The spinless Salpeter equation for a particle of mass 1 in a Woods–Saxon well

In the continuum in three dimensions (ħ = c = 1), H = √(p² + 1) + V(r), with V = −2/(1 + e^(r − 6)). Bound the lowest level E for ℓ = 0, 1 and 2. Gaps are relative to the binding energy below 1.

Bounds are rounded outwards (lower ones down, upper ones up). Gaps and other percentages come from the printed numbers.

Two local substitutes for the root give lower bounds. One is Herbst's inequality, which in the sector ℓ is |p| ≥ C/r with C = 2Γ(ℓ/2 + 1)²/Γ(ℓ/2 + ½)². It's applied after √(p² + 1) ≥ s|p| + √(1 − s²) for any s in [0, 1]. The other uses that the square root is operator monotone: for any φ(r), 1 + p² ≥ M = 1 + φ′ + (2ℓ + 2)φ/r − φ², so H ≥ V + √M if M ≥ 0. From above, the root lies below each tangent (1 + p² + μ²)/(2μ), which gives a Schrödinger operator, and Ritz's method can take it exactly in momentum space. All bounds are proved in interval arithmetic. Brackets show the gap to the best bound on the other side.

For ℓ = 0, where the binding energy is about 1.77 (uncertified):
- With C = 2/π and s = 0.29, V + 0.29C/r ≥ −1.873, with its minimum at r ≈ 2.1, and the mass adds about 0.957, so E ≥ −0.92 (8.6%).
- φ = 18r/(100 + r²) gives M = 1 + 54/(100 + r²) − 360r²/(100 + r²)² and E ≥ −0.801 (1.9%), tightest at r ≈ 2.8.
- φ = 26r/(100 + r²) − 0.21r/√(4 + r²) gives M = 1 − 0.63/√(4 + r²) − 0.0441r²/(4 + r²) + 78/(100 + r²) + 0.21r²/(4 + r²)^(3/2) + 10.92r²/((100 + r²)√(4 + r²)) − 728r²/(100 + r²)² and E ≥ −0.789 (1.2%), tightest at r ≈ 3.2.
- The best φ solves a Klein–Gordon problem: a validated node count shows 1 + p² ≥ max(−0.7684 − V, 0)², so E ≥ −0.7684 (0.081%).
- The nonrelativistic tangent μ = 1 adds 1 to the level of p²/2 + V, at most −1.75218, so E ≤ −0.7521 (0.92%).
- The tangent μ = 1.15 adds about 1.00978 to the level of p²/2.3 + V, at most −1.77222, so E ≤ −0.7624 (0.34%).
- The radial function e^(−0.66r) has ⟨V⟩ ≈ −1.89372 and ⟨p²⟩ = 0.4356, so Jensen's inequality would put its kinetic term below 1.19817. Its momentum density, ∝ p²/(p² + 0.4356)⁴, gives about 1.17787, so E ≤ −0.7158 (3.0%).
- Polynomials of 4, 6 and 8 terms times e^(−1.2r) give E ≤ −0.76419, −0.76672 and −0.76696 (2.0 s).
So −0.7684 ≤ E ≤ −0.76696, a gap of 0.081%. The last Ritz step gained 17% of that.

For ℓ = 1, where the binding energy is about 1.60 (uncertified):
- With C = π/2 and s = 0.48, V + 0.48C/r ≥ −1.654, with its minimum at r ≈ 3.0, and the mass adds about 0.877, so E ≥ −0.78 (12%).
- φ = 23r/(100 + r²) gives M = 1 + 115/(100 + r²) − 575r²/(100 + r²)² and E ≥ −0.639 (2.7%), tightest at r ≈ 3.4.
- φ = 28r/(100 + r²) − 0.212r/√(4 + r²) gives M = 1 − 1.06/√(4 + r²) − 0.044944r²/(4 + r²) + 140/(100 + r²) + 0.212r²/(4 + r²)^(3/2) + 11.872r²/((100 + r²)√(4 + r²)) − 840r²/(100 + r²)² and E ≥ −0.628 (2.0%), tightest at r ≈ 0 and 3.2.
- The best φ gives E ≥ −0.5975 (0.13%).
- The nonrelativistic tangent μ = 1 adds 1 to the level of p²/2 + V, at most −1.55528, so E ≤ −0.5552 (2.6%).
- The tangent μ = 1.27 adds about 1.02870 to the level of p²/2.54 + V, at most −1.61660, so E ≤ −0.5879 (0.60%).
- The radial function r e^(−0.86r) has ⟨V⟩ ≈ −1.83445 and ⟨p²⟩ = 0.7396, so Jensen's inequality would put its kinetic term below 1.31894. Its momentum density, ∝ p⁴/(p² + 0.7396)⁶, gives about 1.29491, so E ≤ −0.5395 (3.6%).
- Polynomials of 4, 6 and 8 terms times r e^(−2.5r) give E ≤ −0.54201, −0.59518 and −0.59542 (1.8 s).
So −0.5975 ≤ E ≤ −0.59542, a gap of 0.13%. The last Ritz step gained 12% of that.

For ℓ = 2, where the binding energy is about 1.42 (uncertified):
- With C = 8/π and s = 0.6, V + 0.6C/r ≥ −1.413, with its minimum at r ≈ 3.4, and the mass adds about 0.800, so E ≥ −0.62 (14%).
- φ = 25r/(100 + r²) gives M = 1 + 175/(100 + r²) − 675r²/(100 + r²)² and E ≥ −0.469 (3.8%), tightest at r ≈ 3.5.
- φ = 39r/(100 + r²) − 0.95r/(5 + r) gives M = 1 − 6.65/(5 + r) + 0.95r/(5 + r)² − 0.9025r²/(5 + r)² + 273/(100 + r²) + 74.1r²/((5 + r)(100 + r²)) − 1599r²/(100 + r²)² and E ≥ −0.457 (2.9%), tightest at r ≈ 3.7.
- The best φ gives E ≥ −0.4181 (0.18%).
- The nonrelativistic tangent μ = 1 adds 1 to the level of p²/2 + V, at most −1.33634, so E ≤ −0.3363 (5.8%).
- The tangent μ = 1.39 adds about 1.05471 to the level of p²/2.78 + V, at most −1.46039, so E ≤ −0.4056 (0.88%).
- The radial function r² e^(−r) has ⟨V⟩ ≈ −1.74632 and ⟨p²⟩ = 1, so Jensen's inequality would put its kinetic term below 1.41422. Its momentum density, ∝ p⁶/(p² + 1)⁸, gives about 1.38933, so E ≤ −0.3569 (4.3%).
- Polynomials of 4, 6 and 8 terms times r² e^(−3r) give E ≤ −0.2872, −0.4091 and −0.4156 (1.8 s).
So −0.4181 ≤ E ≤ −0.4156, a gap of 0.18%.

The step from ℓ = 0 to ℓ = 1 is therefore between 0.1694 and 0.1730.